CH₃⁸⁺ as a zigzag: a lower bound from the local energy, built term by term

An electron moves around these fixed nuclei, with positions (x, y, z) in bohr:
  1: charge 6 at (0.005, 0.002, 0)
  2: charge 1 at (−0.145, −0.134, 0)
  3: charge 1 at (−0.345, −0.034, 0)
  4: charge 1 at (−0.495, −0.17, 0)
E is the ground-state energy. In atomic units, without the constant repulsion between the nuclei, H = −∇²/2 + V, where V is the sum over the nuclei of −(charge)/(distance from the nucleus). Write Δ for ∇².
A variational calculation with many Gaussians gives E ≈ −27.091 (computed). The task is to prove a lower bound without a basis set.

Terms that are alike share a coefficient, and are written as sums:
  Σ is over all the nuclei
  Σ_A is over nucleus 1
  Σ_B is over nucleus 2
  Σ_C is over nucleus 3
  Σ_D is over nucleus 4
  Σ_K is over the pair (1, 2), 0.20 apart
  Σ_L is over the pair (2, 3), 0.22 apart
  Σ_M is over the pair (3, 4), 0.20 apart
Inside a sum, a is the electron's distance from the first nucleus and b from the second. So |∇a| = 1 and Δa = 2/a, and c = ∇a·∇b is the cosine of the angle between the directions to the two nuclei. Also r² = x² + y² + z².

The local energy of φ = exp(−S) is
  W = Hφ/φ = V + ΔS/2 − |∇S|²/2.
For any state ψ, integration by parts gives ⟨ψ|H − W|ψ⟩ = ∫|∇ψ − ψ∇φ/φ|²/2 ≥ 0, so E ≥ inf W (Barta's inequality). Here S must be finite inside the region. It may have cusps, but no kink across a surface, which would add a delta function to W. W is concave in the coefficients of S, so optimizing them is a convex problem with one constraint for each configuration, and only a few constraints are active. Adding a multiple of f to S changes W at the rate Δf/2 − ∇S·∇f. It can raise the best bound by at most its coefficient times the sum of these rates, weighted by the active constraints' Lagrange multipliers. Limits are for ε → 0⁺. Where W diverges, the constraint is that its leading coefficient is not negative, and the rates are those of that coefficient. The rates use the printed coefficients. Multipliers and optimized values are only computed. The multipliers add up to 1, apart from those where W diverges, and negligible ones are left out. “Proved” means that W ≥ the bound was verified for all configurations by interval arithmetic on boxes, with 1/r as a coordinate far away, and with each pole bounded through its coefficient. Proved bounds are rounded down, and the gaps and their percentages come from the bounds and E as printed.

Start with S = α Σ_A(a) + β Σ_B(a) + γ Σ_C(a) + δ Σ_D(a), a product of orbitals on all the nuclei. W's poles at the nuclei must not be negative, so α ≥ 6, β ≥ 1, γ ≥ 1 and δ ≥ 1. But far away all the ∇a are parallel, so |∇S|² tends to at least 81, and the best bound is only −81/2. S needs each cusp only near its own nucleus.

Each new term comes from a scan of simple ones, with additive constants sized from the variational calculation. Every candidate in turn is added, with all the coefficients roughly optimized, and one is picked by how close its bound comes to the computed E, with a penalty for a long formula. The other candidates shown are sampled afterwards, favouring those that gain, but leaving out any that beat it or nearly tie. Pairs of the candidates shown are tried too, though some may be skipped. A pair is kept only if it looks clearly better than those tried that include the term picked and have no tiny coefficient. The search also tries dropping a term that it added earlier, or changing any additive constant in it. These tries are reported only when they are adopted.

Round 1. About 380 candidates are tried for a term ηf, including these:
  f = Σ_M(b/(0.2 + a)), Δf = Σ_M(2/(b(0.2 + a)) − 2b/(a(0.2 + a)²) − 2c/(0.2 + a)² + 2b/(0.2 + a)³).
  f = 1/Σ(1/(1 + a)), for which, with m for the sum, ∇m = Σ((−1/(1 + a)²)∇a), Δm = Σ(2/(1 + a)³ − 2/(a(1 + a)²)) and Δf = 2|∇m|²/m³ − Δm/m².
  f = ln(10 Σ_A(exp(−3a)) + Σ_B(exp(−3a)) + Σ_C(exp(−3a)) + Σ_D(exp(−3a))).
  f = Σ_M(b/(0.05 + a)), Δf = Σ_M(2/(b(0.05 + a)) − 2b/(a(0.05 + a)²) − 2c/(0.05 + a)² + 2b/(0.05 + a)³).
With all the coefficients optimized again:
  f | best η | bound
  Σ_M(b/(0.2 + a)) | −0.14 | −38.2
  1/Σ(1/(1 + a)) | 32 | −28.8
  ln(10 Σ_A(exp(−3a)) + Σ_B(exp(−3a)) + Σ_C(exp(−3a)) + Σ_D(exp(−3a))) | −2.1 | −27.8
  Σ_M(b/(0.05 + a)) | −0.021 | −37.2
Keep ln(10 Σ_A(exp(−3a)) + Σ_B(exp(−3a)) + Σ_C(exp(−3a)) + Σ_D(exp(−3a))), so that S = α Σ_A(a) + β Σ_B(a) + γ Σ_C(a) + δ Σ_D(a) + η ln(10 Σ_A(exp(−3a)) + Σ_B(exp(−3a)) + Σ_C(exp(−3a)) + Σ_D(exp(−3a))).
With η = −2.1, δ = −0.02, γ = 0.04, β = 0.18 and α = 0.45, E ≥ −27.82 is proved, which leaves a gap of 0.73 to the computed E.
At the optimum, the active constraints are:
  (1) (−0.01, 0.13, 0), 0.13 from nucleus 1: multiplier 0.61
  (2) (−0.1, −0.237, 0), 0.11 from nucleus 2: multiplier 0.39

Round 2. About 330 candidates are tried for a term ζf, including these:
  f = ln(Σ(a)), for which, with m for the sum, ∇m = Σ((1)∇a), Δm = Σ(2/a) and Δf = Δm/m − |∇m|²/m².
  f = Σ_D(ln(0.05 + a²)), Δf = Σ_D(6/(0.05 + a²) − 4a²/(0.05 + a²)²).
  f = Σ_K(b/(0.05 + a)), Δf = Σ_K(2/(b(0.05 + a)) − 2b/(a(0.05 + a)²) − 2c/(0.05 + a)² + 2b/(0.05 + a)³).
  f = Σ_B(ln(0.5 + a)), Δf = Σ_B(2/(a(0.5 + a)) − 1/(0.5 + a)²).
  f = Σ_K(b/(0.5 + a)), Δf = Σ_K(2/(b(0.5 + a)) − 2b/(a(0.5 + a)²) − 2c/(0.5 + a)² + 2b/(0.5 + a)³).
With all the coefficients optimized again:
  f | rates at (1), (2) | weighted sum | best ζ | bound
  ln(Σ(a)) | −5.6, −0.13 | −3.5 | −0.14 | −27.42
  Σ_D(ln(0.05 + a²)) | −7.0, 7.3 | −1.4 | −0.15 | −27.64
  Σ_K(b/(0.05 + a)) | 1.0, 12 | 5.3 | no gain (meaning under about 1% of what is left to gain)
  Σ_B(ln(0.5 + a)) | −3.9, 4.9 | −0.47 | −0.42 | −27.62
  Σ_K(b/(0.5 + a)) | −5.7, 4.5 | −1.7 | −0.28 | −27.40
Keep Σ_K(b/(0.5 + a)), so that S = α Σ_A(a) + β Σ_B(a) + γ Σ_C(a) + δ Σ_D(a) + η ln(10 Σ_A(exp(−3a)) + Σ_B(exp(−3a)) + Σ_C(exp(−3a)) + Σ_D(exp(−3a))) + ζ Σ_K(b/(0.5 + a)).
With ζ = −0.28, η = −1.68, δ = −0.09, γ = 0.13, β = 0.73 and α = 1.33, E ≥ −27.41 is proved, which leaves a gap of 0.32.
At the optimum, the active constraints are:
  (1) (−0.05, 0.21, 0), 0.22 from nucleus 1: multiplier 0.58
  (2) (0.03, −0.08, 0), 0.086 from nucleus 1: multiplier 0.26
  (3) (−0.17, −0.22, 0), 0.090 from nucleus 2: multiplier 0.13
  (4) (−0.41, 0, 0), 0.073 from nucleus 3: multiplier 0.03

Round 3. About 330 candidates are tried for a term κf, including these:
  f = Σ_M(ab/(a + b)), Δf = Σ_M(2a/(b(a + b)) + 2b/(a(a + b)) + 2c/(a + b) − 2a(2 + c)/(a + b)² − 2b(2 + c)/(a + b)² + 4ab(1 + c)/(a + b)³).
  f = Σ_K(1/(a + b)), Δf = Σ_K(−2/(a(a + b)²) − 2/(b(a + b)²) + 4(1 + c)/(a + b)³).
  f = Σ_C(1/(0.01 + a²)), Δf = Σ_C(8a²/(0.01 + a²)³ − 6/(0.01 + a²)²).
  f = Σ_C(1/(0.1 + a²)), Δf = Σ_C(8a²/(0.1 + a²)³ − 6/(0.1 + a²)²).
With all the coefficients optimized again:
  f | rates at (1), (2), (3), (4) | weighted sum | best κ | bound
  Σ_M(ab/(a + b)) | −0.62, −0.22, 1.4, 2.3 | −0.17 | −0.056 | −27.40
  Σ_K(1/(a + b)) | 36, −39, 54, 23 | 18 | 0.00077 | −27.39
  Σ_C(1/(0.01 + a²)) | 140, 140, 260, −3100 | 58 | no gain
  Σ_C(1/(0.1 + a²)) | 33, 31, −15, −170 | 20 | 0.0072 | −27.31
Keep Σ_C(1/(0.1 + a²)), so that S = α Σ_A(a) + β Σ_B(a) + γ Σ_C(a) + δ Σ_D(a) + η ln(10 Σ_A(exp(−3a)) + Σ_B(exp(−3a)) + Σ_C(exp(−3a)) + Σ_D(exp(−3a))) + ζ Σ_K(b/(0.5 + a)) + κ Σ_C(1/(0.1 + a²)).
With κ = 0.007, ζ = −0.25, η = −1.83, δ = −0.14, γ = 0.237, β = 0.66 and α = 0.957, E ≥ −27.32 is proved, which leaves a gap of 0.23.
At the optimum, the active constraints are:
  (1) (0.062, −0.095, 0), 0.11 from nucleus 1: multiplier 0.37
  (2) (−0.1, 0.04, 0.12), 0.16 from nucleus 1: multiplier 0.3
  (3) (0.14, 0.21, 0), 0.25 from nucleus 1: multiplier 0.18
  (4) (−0.41, 0.06, 0), 0.11 from nucleus 3: multiplier 0.11
  (5) (−0.19, −0.21, 0), 0.088 from nucleus 2: multiplier 0.04

Round 4. About 320 candidates are tried for a term νf, including these:
  f = ln(Σ(1/(0.1 + a)²)), for which, with m for the sum, ∇m = Σ((−2/(0.1 + a)³)∇a), Δm = Σ(6/(0.1 + a)⁴ − 4/(a(0.1 + a)³)) and Δf = Δm/m − |∇m|²/m².
  f = ln(0.7 Σ_A(exp(−8a)) + Σ_B(exp(−8a)) + Σ_C(exp(−8a)) + Σ_D(exp(−8a))).
  f = ln(Σ(1/(0.1 + a))), for which, with m for the sum, ∇m = Σ((−1/(0.1 + a)²)∇a), Δm = Σ(2/(0.1 + a)³ − 2/(a(0.1 + a)²)) and Δf = Δm/m − |∇m|²/m².
  f = Σ_L(a/(a + b)), Δf = Σ_L(2/(a(a + b)) − 2(2 + c)/(a + b)² − 2a/(b(a + b)²) + 4a(1 + c)/(a + b)³).
  f = z²/(0.1 + r²), Δf = 2/(0.1 + r²) − 14z²/(0.1 + r²)² + 8r²z²/(0.1 + r²)³.
  f = Σ_A(ln(0.1 + a²)), Δf = Σ_A(6/(0.1 + a²) − 4a²/(0.1 + a²)²).
With all the coefficients optimized again:
  f | rates at (1), (2), (3), (4), (5) | weighted sum | best ν | bound
  ln(Σ(1/(0.1 + a)²)) | 10, 13, 23, 2.1, −3.4 | 12 | 0.0058 | −27.252
  ln(0.7 Σ_A(exp(−8a)) + Σ_B(exp(−8a)) + Σ_C(exp(−8a)) + Σ_D(exp(−8a))) | −5.1, 3.6, 28, −15, −20 | 1.8 | 0.0073 | −27.298
  ln(Σ(1/(0.1 + a))) | 3.4, 3.2, 10, 1.3, −2.8 | 4.0 | 0.018 | −27.249
  Σ_L(a/(a + b)) | 1.5, −2.9, −0.84, −2.9, 4.1 | −0.62 | −0.025 | −27.298
  z²/(0.1 + r²) | 8.9, −4.9, 6.1, 3.7, 5.5 | 3.5 | no gain
  Σ_A(ln(0.1 + a²)) | 12, 5.1, −7.5, −12, −7.1 | 3.0 | 0.016 | −27.281
Keep ln(Σ(1/(0.1 + a))), so that S = α Σ_A(a) + β Σ_B(a) + γ Σ_C(a) + δ Σ_D(a) + η ln(10 Σ_A(exp(−3a)) + Σ_B(exp(−3a)) + Σ_C(exp(−3a)) + Σ_D(exp(−3a))) + ζ Σ_K(b/(0.5 + a)) + κ Σ_C(1/(0.1 + a²)) + ν ln(Σ(1/(0.1 + a))).
With ν = 0.018, κ = 0.007, ζ = −0.22, η = −1.9, δ = −0.17, γ = 0.256, β = 0.633 and α = 0.794, E ≥ −27.254 is proved, which leaves a gap of 0.16.
At the optimum, the active constraints are:
  (1) (−0.161, 0.051, 0.135), 0.22 from nucleus 1: multiplier 0.34
  (2) (0.1, 0.29, 0), 0.30 from nucleus 1: multiplier 0.32
  (3) (0.04, −0.06, 0), 0.071 from nucleus 1: multiplier 0.22
  (4) (−0.185, −0.224, 0), 0.098 from nucleus 2: multiplier 0.12
  (5) (ε − 0.145, −0.134, 0), on nucleus 2: εW → β − 0.411η + 1.42ζ − 5.37ν − 1 (to three digits), multiplier 0.25
  (6) (0.005 + ε, 0.002, 0), on nucleus 1: εW → α − 2.7η − 0.81ζ − 5.84ν − 6 (to three digits), multiplier 0.12

Round 5. About 320 candidates are tried for a term τf, including these:
  f = ln(Σ_A(exp(−8a)) + Σ_B(exp(−8a)) + Σ_C(exp(−8a)) + 1.5 Σ_D(exp(−8a))).
  f = y/√(0.01 + r²), Δf = 3r²y/((0.01 + r²)²√(0.01 + r²)) − 5y/((0.01 + r²)√(0.01 + r²)).
  f = Σ_C(√(0.01 + a²)), Δf = Σ_C(3/√(0.01 + a²) − a²/((0.01 + a²)√(0.01 + a²))).
  f = ln(Σ(exp(−6a))), for which, with m for the sum, ∇m = Σ((−6 exp(−6a))∇a), Δm = Σ((36 − 12/a) exp(−6a)) and Δf = Δm/m − |∇m|²/m².
  f = Σ_C(√(0.1 + a²)), Δf = Σ_C(3/√(0.1 + a²) − a²/((0.1 + a²)√(0.1 + a²))).
  f = Σ_C(ln(0.2 + a)), Δf = Σ_C(2/(a(0.2 + a)) − 1/(0.2 + a)²).
  f = ln(Σ_A(exp(−8a)) + Σ_B(exp(−8a)) + Σ_C(exp(−8a)) + 2 Σ_D(exp(−8a))).
The rates are left out, because not all their weighted sums are reliable.
With all the coefficients optimized again:
  f | best τ | bound
  ln(Σ_A(exp(−8a)) + Σ_B(exp(−8a)) + Σ_C(exp(−8a)) + 1.5 Σ_D(exp(−8a))) | no gain
  y/√(0.01 + r²) | 0.00089 | −27.241
  Σ_C(√(0.01 + a²)) | 0.19 | −27.237
  ln(Σ(exp(−6a))) | no gain
  Σ_C(√(0.1 + a²)) | 0.21 | −27.224
  Σ_C(ln(0.2 + a)) | −0.049 | −27.230
  ln(Σ_A(exp(−8a)) + Σ_B(exp(−8a)) + Σ_C(exp(−8a)) + 2 Σ_D(exp(−8a))) | no gain
Keep Σ_C(√(0.1 + a²)), so that S = α Σ_A(a) + β Σ_B(a) + γ Σ_C(a) + δ Σ_D(a) + η ln(10 Σ_A(exp(−3a)) + Σ_B(exp(−3a)) + Σ_C(exp(−3a)) + Σ_D(exp(−3a))) + ζ Σ_K(b/(0.5 + a)) + κ Σ_C(1/(0.1 + a²)) + ν ln(Σ(1/(0.1 + a))) + τ Σ_C(√(0.1 + a²)).
With τ = 0.2, ν = 0.019, κ = 0.0043, ζ = −0.22, η = −1.91, δ = −0.184, γ = 0.073, β = 0.632 and α = 0.77, E ≥ −27.23 is proved, which leaves a gap of 0.14.

So far, S = 0.77 Σ_A(a) + 0.632 Σ_B(a) + 0.073 Σ_C(a) − 0.184 Σ_D(a) − 1.91 ln(10 Σ_A(exp(−3a)) + Σ_B(exp(−3a)) + Σ_C(exp(−3a)) + Σ_D(exp(−3a))) − 0.22 Σ_K(b/(0.5 + a)) + 0.0043 Σ_C(1/(0.1 + a²)) + 0.019 ln(Σ(1/(0.1 + a))) + 0.2 Σ_C(√(0.1 + a²))
gives E ≥ −27.23. The gap is 0.51% of the binding energy, −E.

The search went further. Those steps are left out, as each gained little or was not proved, but they did lead to a better bound. The best one proved is E ≥ −27.212, which leaves a gap of 0.12, and comes from
  S = 0.5222 Σ_A(a) + 0.525 Σ_B(a) − 0.0006 Σ_C(a) − 0.27 Σ_D(a) − 2 ln(10 Σ_A(exp(−3a)) + Σ_B(exp(−3a)) + Σ_C(exp(−3a)) + Σ_D(exp(−3a))) − 0.19 Σ_K(b/(0.5 + a)) + 0.0038 Σ_C(1/(0.1 + a²)) + 0.014 ln(Σ(1/(0.1 + a))) + 0.34 Σ_C(√(0.1 + a²)) + 0.1 Σ_B(√(0.05 + a²)).